The ground-state spin of Cr₁₂Mn₄ as a 16-site fragment of the face-centred cubic lattice

Sites 1, 2, 3, 4, 7, 8, 9, 10, 13, 14, 15, 16 are Cr³⁺ (s = 3/2); sites 5, 6, 11, 12 are Mn²⁺ (s = 5/2). H = Σ J Sᵢ·Sⱼ over 37 bonds (model values, cm⁻¹):
J = 16 on 1–3, 1–4, 2–3, 2–4, 3–4, 13–14, 13–15, 13–16, 14–15, 14–16
J = 12 on 1–2, 5–7, 5–8, 5–9, 6–8, 6–9, 6–10, 7–9, 7–11, 8–10, 8–11, 8–12, 9–11, 9–12, 10–12, 15–16
J = 8 on 3–5, 3–6, 4–5, 4–6, 8–9, 11–13, 11–14, 12–13, 12–14
J = 1 on 5–6, 11–12
Without diagonalizing, which total spin from 0 to 28 has the least energy E(S)? M is the total Sᶻ.

Bounds are rounded outwards (lower ones down, upper ones up). Differences and the percentage come from the printed bounds.

Lieb–Mattis fails on the loop 1–2–3–1, with its 3 antiferromagnetic bonds. A best collinear state turns 3, 4, 7, 8, 9, 10, 13, 14 down and frustrates 9 bonds, for an energy −1278.5 + 2×210.5 = −857.5 and |M| = 4. A matrix-product state certifies E(4) ≤ −982.06. Any sector with a lower bound above that is out.

Split H − 51M into solvable pieces, whose minima add up to a lower bound. S(A) sums the spins on the sites A, and a ⊗ b → c gives the sizes of two spins and of their sum. M′ is a piece's own M:
  −2 S₁·S₂ − M′ is least at 3/2 ⊗ 3/2 → 3: 2×(−2.25) − 1×3 = −7.5; likewise S₁₅·S₁₆
  −5 S₅·S₆ is least at 5/2 ⊗ 5/2 → 5: 5×(−6.25) = −31.25; likewise S₁₁·S₁₂
  S₅·S₇ − 2M′ is least at 5/2 ⊗ 3/2 → 1: −5.25 − 2×1 = −7.25; likewise S₆·S₁₀, S₇·S₁₁ and S₁₀·S₁₂
  4 S₃·S(1,2) − 10M′ is least at 3/2 ⊗ 3 → 3/2: 4×(−6) − 10×(3/2) = −39; likewise S₄·S(1,2), S₁₃·S(15,16) and S₁₄·S(15,16)
  S₈·S(5,11) is least at 3/2 ⊗ 5 → 7/2: −9; likewise S₉·S(6,12)
  S(1,2,3)² − 5M′ is least at spin 3/2: 3.75 − 5×(3/2) = −3.75; likewise S(1,2,4)², S(13,15,16)² and S(14,15,16)²
  3 S(5,7,9)² − 14M′ is least at spin 3/2: 3×3.75 − 14×(3/2) = −9.75; likewise S(6,8,10)², S(7,9,11)² and S(8,10,12)²
  S(5,8,9)² is least at spin 1/2: 0.75; likewise S(6,8,9)², S(8,9,11)² and S(8,9,12)²
  5 S(1,2,3,4)² − 20M′ is least at spin 1: 5×2 − 20×1 = −10; likewise S(13,14,15,16)²
  3 S(3,4,5,6)² − 12M′ is least at spin 1: 3×2 − 12×1 = −6; likewise S(11,12,13,14)²
  S(5,6)·S(3,4,8) − 2M′ is least at 5 ⊗ 9/2 → 3/2: −25.5 − 2×(3/2) = −28.5; likewise S(5,6)·S(3,4,9), S(11,12)·S(8,13,14) and S(11,12)·S(9,13,14)
  5 S(5,11)·S(7,8) − 19M′ is least at 5 ⊗ 3 → 3: 5×(−15) − 19×3 = −132; likewise S(6,12)·S(9,10)
  3 S(8,9)·S(5,6,11,12) is least at 3 ⊗ 10 → 7: 3×(−33) = −99
Bonds in several pieces get their full J: 10 + 2×2 − 2 = 12 on 1–2; 10 + 4 + 2 = 16 on 1–3; 10 + 6 = 16 on 3–4; 6 + 2×1 = 8 on 3–5; 6 − 5 = 1 on 5–6; 6 + 5 + 1 = 12 on 5–7; 5 + 3 + 2 + 2×1 = 12 on 5–8; 6 + 3 + 2 + 1 = 12 on 5–9; 2×6 = 12 on 7–9; 4×2 = 8 on 8–9 (and bonds equivalent by symmetry). The pieces' fields total 20 + 2×10 + 2×5 + 1 = 51 on 1, 2, 15, 16; 20 + 12 + 10 + 5 + 2×2 = 51 on 3, 4, 13, 14; 19 + 14 + 12 + 3×2 = 51 on 5, 6, 11, 12; 19 + 2×14 + 2×2 = 51 on 7, 8, 9, 10. Subtract the squares' s(s+1) terms, 605. The sum is −2×7.5 − 2×31.25 − 4×7.25 − 4×39 − 2×9 − 4×3.75 − 4×9.75 + 4×0.75 − 2×10 − 2×6 − 4×28.5 − 2×132 − 99 − 605 = −1445.5, so at M = S, E(S) ≥ −1445.5 + 51S. That reaches −982.06 at S ≈ 9.09, and excludes S ≥ 10.

A moment bound minimizes ⟨H⟩ requiring only ⟨O†O⟩ ≥ 0 for spin polynomials O of a given degree (at degree 3, scalars and vectors on connected sites), and that S² acts as S(S+1) in the moments used. Optimality adds two facts about a sector's lowest state: ⟨[H, Sᵢ·Sⱼ×Sₖ]⟩ = 0, and ⟨[O, [H, O]]⟩ ≥ 0 for O = Σ c Sᵢ·Sⱼ. Certified bounds on E(S) (costs are for S = 4), with a dash where one wasn't run:
S | multiplets | degree 1 (25 moments, <0.1 s) ≥ | degree 2 (794, 1 s) ≥ | + optimality (794, 2 s) ≥ | + degree 3 (4703, 48 s) ≥ | trial ≤
0 | 2.9×10⁷ | −1210.58 | −897.80 | – | – | –
1 | 8.5×10⁷ | −1261.16 | −929.56 | – | – | –
2 | 1.3×10⁸ | −1290.58 | −954.47 | – | – | –
3 | 1.7×10⁸ | −1313.18 | −972.57 | −972.12 | −970.57 | −967.01
4 | 1.9×10⁸ | −1316.96 | −983.79 | −983.40 | −982.17 | −982.06
5 | 1.9×10⁸ | −1295.51 | −962.07 | −961.33 | −958.51 | −957.80
6 | 1.8×10⁸ | −1269.37 | −934.31 | – | – | –
7 | 1.7×10⁸ | −1238.35 | −901.12 | – | – | –
8 | 1.4×10⁸ | −1202.27 | −862.32 | – | – | –
9 | 1.1×10⁸ | −1160.93 | −817.70 | – | – | –
The spins not listed are already excluded.

Degree 1 removes none; degree 2 removes S = 0 to 3 and 5 to 9. E(4) is enclosed to 0.11 cm⁻¹ (0.011% of 982.06). So the ground state has S = 4, as the collinear state suggests. The lowest level of another spin lies between −970.57 + 982.06 = 11.49 and −967.01 + 982.17 = 15.16 cm⁻¹ higher.

Uncertified mean ⟨Sᶻᵢ⟩ at M = S = 4 in the last relaxation (trial state in brackets): 1.24 (1.24) on {1,2,15,16}, −1.13 (−1.13) on {3,4,13,14}, 2.04 (2.04) on {5,6,11,12}, −1.13 (−1.13) on {7,10}, −1.16 (−1.16) on {8,9}. Over all sites they add up to M, apart from rounding.